Delsarte–Yudin and Cohn–Woo three-point bounds for 32 particles on the sphere S⁵ with the logarithmic repulsion −ln r

N = 32 classical particles lie on the unit sphere in ℝ⁶, and r is the chord between two. The energy E sums −ln r over all 496 pairs, and E₀ is its minimum.

Bounds are rounded outwards (lower ones down, upper ones up). The percentages that pairs and triples leave or close come from the printed bounds.

With t = x·y = 1 − r²/2, a pair has f(t) = −½ ln(2 − 2t). The zonal polynomials of S⁵ are P₁ = t, P₂ = (6t² − 1)/5, P₃ = (8t³ − 3t)/5, P₄ = (80t⁴ − 48t² + 3)/35, P₅ = (24t⁵ − 20t³ + 3t)/7, … By the addition theorem, each structure factor S_k = 1 + (1/16) Σ_pairs P_k(t) is a sum of squares. For h = Σ c_k P_k,
E = 512 c₀ − 16 h(1) + Σ_pairs (f − h) + 16 Σ_(k≥1) c_k S_k,
so E₀ ≥ 512 c₀ − 16 h(1) if h ≤ f and c₁, c₂, … ≥ 0.

Where should h touch f? The uniform moments are ⟨t^j⟩ = 0, 1/6, 0, 1/16, 0, … If S₁ to S_m vanished, a particle's 31 partners would have Σ t^j = 32⟨t^j⟩ − 1 = −1, 13/3, −1, 1, −1, … up to j = m. Rule m, the Gauss or Radau quadrature for these sums, puts w partners at each root t of a polynomial. As f's derivatives are nonnegative, its Hermite interpolant there is an h ≤ f. Each has c_k ≥ 0, and proves E₀ ≥ 16 Σ w f. The last column is the rule's own 1 + Σ w P_(m+1)(t), which no real configuration can make negative. All entries are calculated from the unrounded t and w.
m | polynomial | t (w) | f(t) | lower bound | S_(m+1)
1 | 31t + 1 | −1/31 (31) | −0.3624 | −179.8 | −5.2
2 | (t + 1)(9t − 1) | −1 (4), 1/9 (27) | −0.6931, −0.2877 | −168.65 | −4.7
3 | 15t² + 3t − 2 | −0.479 (12.73), 0.279 (18.27) | −0.5421, −0.1833 | −163.981 | −0.51
4 | (t + 1)(8t² + t − 1) | −1 (0.44), −0.422 (13.39), 0.297 (17.16) | −0.6931, −0.5224, −0.1707 | −163.752 | 1.4
At m = 5, 8t³ + 24t² + 3t − 3 has a root outside (−1, 1). Rule 4 has S₆ = 2.8, S₇ = −0.17, S₈ = 0.69, S₉ = 0.90, S₁₀ = 1.6. Imposing S_k ≥ 0 up to k = 18 gives −163.748.

For an explicit h of degree 4, round the nodes to −1, −0.4, −0.4, 0.3, 0.3 (doubled where h is tangent). Calculated unrounded and shown to 6 decimals, f's divided differences are
order 0: −0.693147, −0.51481, −0.51481, −0.168236, −0.168236
order 1: 0.297229, 0.357143, 0.495105, 0.714286
order 2: 0.099856, 0.197089, 0.313115
order 3: 0.074794, 0.165752
order 4: 0.069967
h = −0.693147 + 0.297229(t + 1) + 0.099856(t + 1)(t + 0.4) + 0.074794(t + 1)(t + 0.4)² + 0.069967(t + 1)(t + 0.4)²(t − 0.3)
= −0.347367 + 0.499875t + 0.263872t² + 0.179745t³ + 0.069967t⁴
= −0.299015 + 0.567279 P₁ + 0.254877 P₂ + 0.112341 P₃ + 0.030611 P₄.
Here f − h = (t + 1)(t + 0.4)²(t − 0.3)² f⁽⁵⁾(ξ)/120 ≥ 0, h(1) = 0.66609 and E₀ ≥ −163.76.

Could real particles follow rule 4? Call its shells A, B, C. The polynomials ℓ_a = Σ ℓ_ak P_k that are 1 on shell a and 0 on the others are 0.0556 + 0.1667 P₁ + 1.1111 P₂, 0.3127 − 1.6936 P₁ − 2.0062 P₂, 0.6318 + 1.5269 P₁ + 0.8951 P₂. Sums of their products would be uniform averages, so a pair in shell c, at t, would carry 32 Σ ℓ_ak ℓ_bk P_k(t)/n_k − ℓ_a(1)δ_bc − ℓ_b(1)δ_ac triangles with the other sides a and b, where n_k = 1, 6, 20 counts harmonics. The table uses the unrounded t and ℓ, and takes each triangle on one of its sides.
ab on c | Gram determinant | count
AA on A | −4 | −0.741
AB on A | −2.021 | 1.882
AC on A | −0.495 | −1.697
BB on A | −0.711 | −5.729
BC on A | −0.016 | 17.239
CC on A | −0.352 | 1.621
BB on B | 0.317 | 3.539
BC on B | 0.662 | 9.043
CC on B | 0.572 | 7.549
CC on C | 0.788 | 10.232
The count is negative for AA on A, AC on A and BB on A. The count is positive, although a negative determinant forbids the triangle, for AB on A, BC on A and CC on A.

For three distinct particles x, y, z let u = x·y, v = x·z, p = y·z − uv and q = (1 − u²)(1 − v²). The zonal polynomials of the azimuths about x become Q₀ = 1, Q₁ = p, Q₂ = (5p² − q)/4, Q₃ = (7p³ − 3pq)/4, Q₄ = (21p⁴ − 14p²q + q²)/8, Q₅ = (33p⁵ − 30p³q + 5pq²)/8, … Averaged over triples, M_k[i, j] = 30⟨u^i v^j Q_k⟩ + ⟨u^(i+j) (1 − u²)^k⟩ is positive semidefinite, by the same addition theorem, and the Gram determinant requires q ≥ p². A semidefinite program adds this up to total degree D, and interval arithmetic verifies its bound.
D | moments | nearest shells t (w) with w > 0.06, uncertified | lower bound | seconds
8 | 40 | −0.82 (1.1), −0.4 (12.9), 0.26 (4), 0.31 (13) | −163.717 | 0.2
10 | 66 | …, −0.8 (1.1), −0.42 (11.5), −0.16 (1.8), 0.3 (16.4), 0.51 (0.2) | −163.687 | 0.7
12 | 101 | …, −0.76 (0.4), −0.55 (5.1), −0.31 (8.6), 0.17 (1.7), 0.31 (15) | −163.676 | 2.8
14 | 146 | …, −0.61 (3.3), −0.38 (9.2), −0.14 (1.5), 0.2 (3.7), 0.33 (13) | −163.6680 | 8.8
16 | 203 | …, −0.43 (4.7), −0.3 (6.1), 0.11 (1.1), 0.27 (8.5), 0.35 (7.4) | −163.6659 | 25

The best of 1000 numerical descents has, numerically, 4 kinds of site (12 + 8 + 6 + 6), with t from −0.648 to 0.461. Its verified energy gives −163.6659 ≤ E₀ ≤ −163.5689. Random positions average −144.67, so the correlation energy (the amount that the upper bound saves) is 18.90. Pairs alone leave 0.95% of the correlation energy. Triples close 17.3% of that at D = 8, 34.1% at D = 10, 40.2% at D = 12, 44.7% at D = 14 and 45.8% at D = 16, leaving 0.51%.

At D = 10 the gain over pairs (uncertified) falls to 91% without M₀, 14% without M₁, 36% without M₂ and 25% without M₃. It stays above 95% without any one of q ≥ p², M₄ and M₅. At D = 16, S₁ to S₈ are 0, 0.00021, 0, 0.033, 1.7, 2.1, 0.46, 0.57 in the relaxed optimum (where 0 means under 10⁻⁴) and 0, 0.00034, 0.0037, 0.0086, 2.1, 1.5, 0.56, 0.86 in the trial. On the trial, the certificate's slack comes from penalized triangles (46%), M₃ (24%), M₄ (11%), M₂ (9%), M₀ (8%) and smaller terms (2%). No pair's slack can exceed the gap, so interval bounds on it show that a ground state has every r ≥ 0.26.